Critical couplings of the exponential well in two dimensions, from Birman–Schwinger traces

In the continuum in two dimensions, H = −∇² − g v(r) (ħ = 1, mass ½), with v(r) = e^(−r). Bound states with |m| = 1 appear at couplings g₁ < g₂ < …. Bound the first two from the sums Tₙ = Σⱼ gⱼ⁻ⁿ, then repeat for |m| = 2 and for |m| = 3.

Bounds are rounded outwards (lower ones down, upper ones up). Percentages come from the printed numbers.

At zero energy the radial function is r f, with f″ + 3f′/r = −g v f and f(0) = 1. It decays when the Jost function D(g) = f(∞) vanishes. Expanding f = Σ(−g)ⁿfₙ gives f₀ = 1 and fₙ₊₁(r) = ∫₀^r s v(s) [1 − (s/r)²] fₙ(s) ds/2, and these nested integrals were enclosed with piecewise Taylor polynomials in 0.2 s. With D = Σ(−g)ⁿdₙ:

d₁ = ∫ r v dr/2 = 1/2 = 0.5
d₂ ≈ 0.08527923, d₃ ≈ 0.007315547, d₄ ≈ 0.0003768871, d₅ ≈ 0.00001293520, d₆ ≈ 3.167020×10⁻⁷

Decimals are shown rounded, and later steps use unrounded values. D is the determinant Π(1 − g/gⱼ) of a positive kernel, so T₁ = d₁, T₂ = d₁T₁ − 2d₂, and so on by Newton's identities:

T₂ ≈ 0.25000000 − 0.17055846 ≈ 0.07944154
T₃ ≈ 0.03972077 − 0.04263961 + 0.02194664 ≈ 0.01902780
T₄ ≈ 0.009513899 − 0.006774713 + 0.003657774 − 0.001507549 ≈ 0.004889411
T₅ ≈ 0.001279420, T₆ ≈ 0.0003365706

Positivity means Tₙ^(−1/n) < g₁ < Tₙ₋₁/Tₙ. By Bonferroni's inequalities, the first zero of D cut off at order n is a lower bound for odd n and an upper one for even n. A validated node count gives 3.792282 < g₁ < 3.792283, and brackets give each printed bound's relative error, from the middle of that interval.

n | Tₙ^(−1/n) | Tₙ₋₁/Tₙ | zero at order n
1 | 2.00 (47%) | none | 2.00 (47%)
2 | 3.54 (6.7%) | 6.30 (66%) | none
3 | 3.745 (1.2%) | 4.18 (10%) | 3.39 (11%)
4 | 3.781 (0.30%) | 3.892 (2.6%) | 3.91 (3.1%)
5 | 3.7896 (0.071%) | 3.822 (0.78%) | 3.7835 (0.23%)
6 | 3.79158 (0.019%) | 3.8014 (0.24%) | 3.79292 (0.017%)

Four traces also define a 2×2 Ritz problem, (T₁ − gT₂)(T₃ − gT₄) = (T₂ − gT₃)², or g² − 35.39160g + 121.4835 = 0. Its roots G₁ ≈ 3.85175 and G₂ ≈ 31.540 give g₁ ≤ 3.852, 1.7 times closer than T₃/T₄, and g₂ ≤ 31.6. Taking G₂⁻⁴ ≈ 1.01×10⁻⁶ out of T₄ raises that trace's bound from 3.78168 to g₁ ≥ 3.78188, which removes 1.9% of its error. Taking G₁⁻² ≈ 0.067404 out of T₂ gives g₂ ≥ 9.1, which is 23% below the node count's g₂ ≈ 11.815.

For |m| = 2, the kernel is [1 − (s/r)⁴]/4:
d₁ = ∫ r v dr/4 = 1/4 = 0.25
d₂ ≈ 0.02569807, d₃ ≈ 0.001487590, d₄ ≈ 0.00005572775
T₂ ≈ 0.06250000 − 0.05139615 ≈ 0.01110385
T₃ ≈ 0.00277596355 − 0.00642451823 + 0.00446277074 ≈ 0.0008142161
T₄ ≈ 0.000203554017 − 0.000285347655 + 0.000371897562 − 0.000222911001 ≈ 0.00006719292
Then g² − 93.28984g + 965.1944 = 0, so 11.04 ≤ g₁ ≤ 11.86 and, from T₃, 16.7 ≤ g₂ ≤ 81.5.

For |m| = 3, the kernel is [1 − (s/r)⁶]/6:
d₁ = ∫ r v dr/6 = 1/6 ≈ 0.1666667
d₂ ≈ 0.01219700, d₃ ≈ 0.0005285764, d₄ ≈ 0.00001541499
T₂ ≈ 0.027777778 − 0.024394005 ≈ 0.003383773
T₃ ≈ 0.000563962200 − 0.002032833715 + 0.001585729163 ≈ 0.0001168576
T₄ ≈ 0.0000194762747 − 0.0000412718895 + 0.0000880960646 − 0.0000616599674 ≈ 4.640482×10⁻⁶
Then g² − 184.6909g + 3921.741 = 0, so 21.54 ≤ g₁ ≤ 24.5 and, from T₃, 27.3 ≤ g₂ ≤ 161.

In these two cases node counts give g₁ ≈ 11.222 and 22.325, and g₂ ≈ 22.941 and 37.738, so g₂/g₁ goes from 3.12 to 2.04 and 1.69. Bargmann's 1/T₁ now falls short of g₁ by 64% and 73%, and T₂^(−1/2) by 15% and 23%. These intervals don't order the second |m| = 1 level and the first |m| = 3 level, which the node count puts at g ≈ 11.815 and 22.325.